Lower bounds from smaller clusters, for t K⁺ d̄ μ⁻

Four point charges move in continuous three-dimensional space, with H = Σ pᵢ²/2mᵢ + Σᵢ<ⱼ qᵢqⱼ/rᵢⱼ and ħ = 1. Particles 1 to 4 are t, d̄, K⁺, μ⁻, with charges +1, −1, +1, −1 and masses 26.58, 17.75, 4.672, 1 in muon masses, so that energies are in muonic hartree. Only Coulomb forces act, and nothing decays. E is the bottom of the spectrum, at zero total momentum. Labels such as 12 name groups of particles. Bound E by splitting H.

Bounds are rounded outwards (lower ones down, upper ones up), with the hydrogen molecules' inverse masses rounded down. Gaps, and percentages of them, come from the printed numbers.

If H is split into pieces, E is at least the sum of their ground energies. An attraction −g/r with kinetic energy νk²/2, where the momentum k is conjugate to the separation, has the ground energy −g²/(2ν). An isolated pair has ν = 1/mᵢ + 1/mⱼ:
attracting pairs | g | ν | energy alone
12 | 1 | 1/26.58 + 1/17.75 | −5.321
14 | 1 | 1/26.58 + 1 | −0.4819
23 | 1 | 1/17.75 + 1/4.672 | −1.849
34 | 1 | 1/4.672 + 1 | −0.4118

Drop the repulsions (13, 24) and divide each particle's kinetic energy equally among its attractions. Rounded down, the pairs get ν₁₂ = 0.04698; ν₁₄ = 0.5188; ν₂₃ = 0.1351; ν₃₄ = 0.6070, so E ≥ −½[1/0.04698 + 1/0.5188 + 1/0.1351 + 1/0.6070] ≥ −16.132. Better, particle 1 gives all to 12; 2 gives all to 12; 3 gives all to 23; 4 gives 0.5 to 14 and 0.5 to 34. Then ν₁₂ = 0.09396; ν₁₄ = ν₃₄ = 0.5; ν₂₃ = 0.2140, and E ≥ −½[1/0.09396 + 2 × 1/0.5 + 1/0.2140] ≥ −9.658.

At zero total momentum p₁ can be eliminated, and any combination Σcₙpₙ with cⱼ − cᵢ = 1 (and c₁ = 0) is conjugate to the separation of i and j. A semidefinite program picks
k₁₂ = p₂ + 0.557p₃ + 0.4p₄, ν₁₂ = 0.0928
k₁₄ = 0.011p₂ + 0.053p₃ + p₄, ν₁₄ = 0.562
k₂₃ = −0.065p₂ + 0.935p₃ + 0.227p₄, ν₂₃ = 0.242
k₃₄ = −0.004p₂ − 0.126p₃ + 0.874p₄, ν₃₄ = 0.585
To three decimals, Σνk² is 0.094p₂² + 0.251p₃² + 1.036p₄² + 0.075p₂·p₃ + 0.075p₂·p₄ + 0.075p₃·p₄, and twice the kinetic energy is 0.094p₂² + 0.252p₃² + 1.038p₄² + 0.075p₂·p₃ + 0.075p₂·p₄ + 0.075p₃·p₄. Unrounded, the latter minus the former is positive semidefinite. So E ≥ −½[1/0.0928 + 1/0.562 + 1/0.242 + 1/0.585] ≥ −9.199.

A triple can also keep part of a repulsion. Each takes a positive part of the kinetic form, which fixes its three ν (rounded here, with their shares of the isolated values; the rest of each is spent in triples that lack that pair). Its energy is at least inf (hφ)/φ for its Hamiltonian h and any φ > 0 (Barta). Here log φ is a polynomial of 255 terms in compactified distances, and Bernstein expansions verify the infimum. With optimized shares:
124: potential −0.5/r₁₂ − 0.98/r₁₄ + 0.98/r₂₄, with ν₁₂ = 0.04694 (50%), ν₁₄ = 0.18033 (17%), ν₂₄ = 0.05224 (4.9%). Its pair 12 alone would have −2.663, and the triple is above −2.6825.
123: potential −0.5/r₁₂ − 0.98/r₂₃ + 0.98/r₁₃, with ν₁₂ = 0.04702 (50%), ν₂₃ = 0.18062 (67%), ν₁₃ = 0.05091 (20%). Its pair 12 alone would have −2.658, and the triple is above −2.6810.
234: potential −0.02/r₂₃ − 0.89/r₃₄ + 0.02/r₂₄, with ν₂₃ = 0.05434 (20%), ν₃₄ = 1.07707 (89%), ν₂₄ = 0.70168 (66%). Its pair 34 alone would have −0.3677, and the triple is above −0.3698.
134: potential −0.02/r₁₄ − 0.11/r₃₄ + 0.02/r₁₃, with ν₁₄ = 0.09463 (9.1%), ν₃₄ = 0.13332 (11%), ν₁₃ = 0.00350 (1.4%). Its pair 34 alone would have −0.0454, and the triple is above −0.0456.
So E ≥ −2.6825 − 2.6810 − 0.3698 − 0.0456 ≥ −5.779.

Alternatively, keep all six forces. At each distance R of its nuclei, a hydrogen molecule's electrons lie above the clamped curve W(R), which includes 1/R and is bounded below separately. Let −ε(s) be the resulting lower bound on the nuclear motion sk²/2 + W, so that ε(0) = 1.1746. Let 2 and 4 play the molecule's electrons, with an inverse mass of at least a = 0.05633, and keep only the relative motion of 1 and 3, whose inverse masses, rounded down, add up to ν = 0.25162. Scaling gives s = ν/a ≥ 4.4, and E ≥ −ε/a = −1.0118/0.05633 ≥ −17.963. Better, give a share θ of the whole potential to this molecule, with a = 0.05633, and the rest to a second, of opposite charges, in which 1 and 3 play the electrons, with inverse mass b = 0.03762. What is left lets the nuclei vibrate with s = (0.25162 − 2b)/a ≥ 3.1 and (1.05633 − 2a)/b ≥ 25. So E ≥ −1.0118θ²/a − 1.0118(1 − θ)²/b, whose maximum, near θ = 0.600, is at least −10.770. The value ε = 1.0118 isn't set by the well, but is all that is proved about W beyond R = 170.

From above, the separately calculated fragments 12 + 34 give E ≤ −5.733, which 200 correlated Gaussians don't improve. Relative to that energy:
pieces | E ≥ | gap | seconds
pairs, equal shares | −16.132 | 181% | –
pairs, tuned shares | −9.658 | 68% | –
pairs, mixed momenta | −9.199 | 60% | 0.07
triples | −5.779 | 0.80% | 110
one hydrogen molecule | −17.963 | 213% | –
two hydrogen molecules | −10.770 | 88% | –
Thus −5.779 ≤ E ≤ −5.733, from the row for triples. Triples close 99% of the gap that pairs leave.

The rest is uncertified. The triples' own trial energies add up to −5.735, so up to about 96% of their gap comes from bounding them, and the rest from the splitting. With the repulsions dropped, the best triples would give about −9.09. The last column is the loss, relative to |E|, of the best splitting without that triple and its copies.
triple | loss without it
124 | 8.9%
123 | 31%
234 | under 0.5%
134 | under 0.5%